Temple's inequality for a sextic potential in three dimensions

(a) A particle in three dimensions has H = −∇² + V with V = r⁶/20 (ħ²/2m = 1). E₀ is its lowest energy with angular momentum ℓ = 2. Enclose E₀ from the mean and variance of H in simple states, with a proved bound on the next level.
(b) As in (a), with ℓ = 3.

Bounds are rounded outwards (lower ones down, upper ones up). Gaps and percentages come from the rounded numbers as printed.

(a) Writing ψ = r²Yf(r), with Y a spherical harmonic, makes f a radial function in 7 dimensions, with ∇²f = f″ + 6f′/r and weight r⁶.

Let E₁ be the next level in this sector. The harmonic potential V₀ = 9r²/4 has levels eₙ = (3/2)(4n + 7). Since
  V − V₀ + 47/8 = r⁶/20 − 9r²/4 + 47/8 = (r² − 4)²(r²/20 + 13/40) + (3/40)(r² − 3)² ≥ 0
min–max gives E₁ ≥ 33/2 − 47/8 = 85/8.

If E₁ ≥ ρ, then (H − E₀)(H − ρ) ≥ 0, so a state of mean energy η < ρ and variance σ² gives Temple's bounds η − σ²/(ρ − η) ≤ E₀ ≤ η. Take ρ = 85/8.

For f = φ = e^(−3r²/4), (H − 21/2)f = (r⁶/20 − 9r²/4)φ. Averaging over the normalized φ², ⟨rⁿ⁺²⟩/⟨rⁿ⟩ = (n + 7)/3, so ⟨r²⟩ = 7/3, ⟨r⁴⟩ = 7, ⟨r⁶⟩ = 77/3, ⟨r⁸⟩ = 1001/9 and ⟨r¹²⟩ = 85085/27. Then
  (f, (H − 21/2)f) = ⟨r⁶/20 − 9r²/4⟩ = 77/60 − 21/4 = −119/30
  ‖(H − 21/2)f‖² = ⟨r¹²/400 − 9r⁸/40 + 81r⁴/16⟩ = 17017/2160 − 1001/40 + 567/16 = 9877/540
so η = 21/2 − 119/30 = 98/15 and σ² = 9877/540 − (119/30)² = 3451/1350. Thus E₀ ≥ 98/15 − (3451/1350)/(85/8 − 98/15) = 26110/4419 > 5.90.

So 5.90 ≤ E₀ ≤ 6.54, a gap of 10% of the height above the bottom of the well. Numerically (uncertified) E₀ ≈ 6.315. On the same scale the lower bound misses it by 6.6%, and the upper by 3.6%. Weinstein's η − σ, which is first order in σ, gives only E₀ ≥ 4.93 for this state.

(b) Writing ψ = r³Yf(r), with Y a spherical harmonic, makes f a radial function in 9 dimensions, with ∇²f = f″ + 8f′/r and weight r⁸.

The harmonic potential V₀ = 9r²/4 has levels eₙ = (3/2)(4n + 9). Since
  V − V₀ + 47/8 = r⁶/20 − 9r²/4 + 47/8 = (r² − 4)²(r²/20 + 13/40) + (3/40)(r² − 3)² ≥ 0
min–max gives E₁ ≥ 39/2 − 47/8 = 109/8.

Take ρ = 109/8.

For f = φ = e^(−3r²/4), (H − 27/2)f = (r⁶/20 − 9r²/4)φ. Averaging over the normalized φ², ⟨rⁿ⁺²⟩/⟨rⁿ⟩ = (n + 9)/3, so ⟨r²⟩ = 3, ⟨r⁴⟩ = 11, ⟨r⁶⟩ = 143/3, ⟨r⁸⟩ = 715/3 and ⟨r¹²⟩ = 230945/27. Then
  (f, (H − 27/2)f) = ⟨r⁶/20 − 9r²/4⟩ = 143/60 − 27/4 = −131/30
  ‖(H − 27/2)f‖² = ⟨r¹²/400 − 9r⁸/40 + 81r⁴/16⟩ = 46189/2160 − 429/8 + 891/16 = 12661/540
so η = 27/2 − 131/30 = 137/15 and σ² = 12661/540 − (131/30)² = 5911/1350. Thus E₀ ≥ 137/15 − (5911/1350)/(109/8 − 137/15) = 39577/4851 > 8.15.

So 8.15 ≤ E₀ ≤ 9.14, a gap of 11% of the height above the bottom of the well. Numerically (uncertified) E₀ ≈ 8.939. On the same scale the lower bound misses it by 8.8%, and the upper by 2.2%. Weinstein's η − σ, which is first order in σ, gives only E₀ ≥ 7.04 for this state.